Relaxation rate of a birth–death process with saturable gain

A count n = 0, 1, 2, … rises by one at rate b(n) = 16n/(n + 2) + 4(n + 1)/(n + 5) (saturating self-activation + saturable gain) and falls by one at rate d(n) = 3n (decay). Bound the generator's gap Δ, with no cut-off on n.

Bounds are rounded outwards (lower ones down, upper ones up), and the constant B in Hardy's inequality is rounded up. Percentages come from the printed bounds.

For any observable f, the differences f(n+1) − f(n) decay under a tridiagonal matrix whose row n is −d(n), a(n) = b(n) + d(n+1), −b(n+1). Constants drop out, so its lowest level is Δ. A positive trial vector with successive ratios v(n) gives Chen's Barta-type bound Δ ≥ inf κ(n), κ = a(n) − d(n)/v(n−1) − b(n+1)v(n).
With v = 1, κ = (3n⁴ + 48n³ + 225n² + 216n − 516)/[(n + 5)(n + 6)(n + 2)(n + 3)], and runs −43/15, −1/21, 39/35, 77/45, 2.06, 2.28, …. Its least value is at n = 0, and gives no bound.

From π(n+1)/π(n) = b(n)/d(n+1), the equilibrium π runs 0.334, 0.089, 0.099, 0.107, 0.103, 0.089, 0.068, 0.047, 0.030, 0.017, 0.0091, 0.0045, 0.0021, …, with median 2 and peaks at 0 and 3. Hardy's inequality gives Δ ≥ 1/(4B), where B is the largest product of a tail's probability and the resistance Σ1/(πb) between it and the median. From the unrounded π, the largest on each side are 0.334 × 5.43 for n ≤ 0 and 0.268 × 2.60 for n ≥ 5. So Δ ≥ 1/(4 × 1.82) ≥ 0.137.

To force κ ≥ x, take p(n) = b(n+1)v(n) from the pivots p(n) = a(n) − x − b(n)d(n)/p(n−1):
n | b | d | a | p at x = 0.66, rounded down | at 0.67, up
0 | 0.8 | 0 | 3.8 | 3.14 | 3.13
1 | 20/3 | 3 | 38/3 | 5.637 | 5.607
2 | 68/7 | 6 | 131/7 | 7.714 | 7.65
3 | 11.6 | 9 | 23.6 | 9.406 | 9.283
4 | 116/9 | 12 | 251/9 | 10.78 | 10.56
5 | 484/35 | 15 | 1114/35 | 11.92 | 11.52
6 | 160/11 | 18 | 391/11 | 12.92 | 12.15
7 | 136/9 | 21 | 352/9 | 13.88 | 12.33
8 | 1012/65 | 24 | 2767/65 | 14.98 | 11.6
9 | 1228/77 | 27 | 3538/77 | 16.54 | 8.158
10 | 244/15 | 30 | 739/15 | – | −11.22
As p(9) ≥ b(10), continue with v = 1. Then κ(10 + j) − 0.66 ≥ (117j⁴ + 6552j³ + 134607j² + 1198212j + 3871680)/[50(j + 13)(j + 16)(j + 12)(j + 15)] ≥ 0, so Δ ≥ 0.66. The pivot −11.22 shows that a finite block has a level at or below 0.67, so Δ ≤ 0.67.

The same two tests, with x optimized:
pivots kept | tail v | Δ ≥ | Δ ≤ | width over the best upper bound | seconds
3 | 1 | none | 1.31 | – | 0.2
5 | 1 | 0.461 | 0.868 | 61% | 0.2
8 | 1 | 0.647 | 0.701 | 8.1% | 0.2
10 | 1 | 0.6610 | 0.6734 | 1.9% | 0.2
13 | 1 | 0.66363 | 0.66459 | 0.14% | 0.2
15 | 1 | 0.663747 | 0.66388 | 0.020% | 0.3
18 | 1 | 0.663761 | 0.663767 | <0.001% | 0.2

So 0.663761 ≤ Δ ≤ 0.663767, a width of under 0.001% of the upper bound. Hardy reaches 21% of that bound. The test function n has ⟨b⟩/Var n ≈ 8.34/7.67, about 1.64 times that bound (uncertified).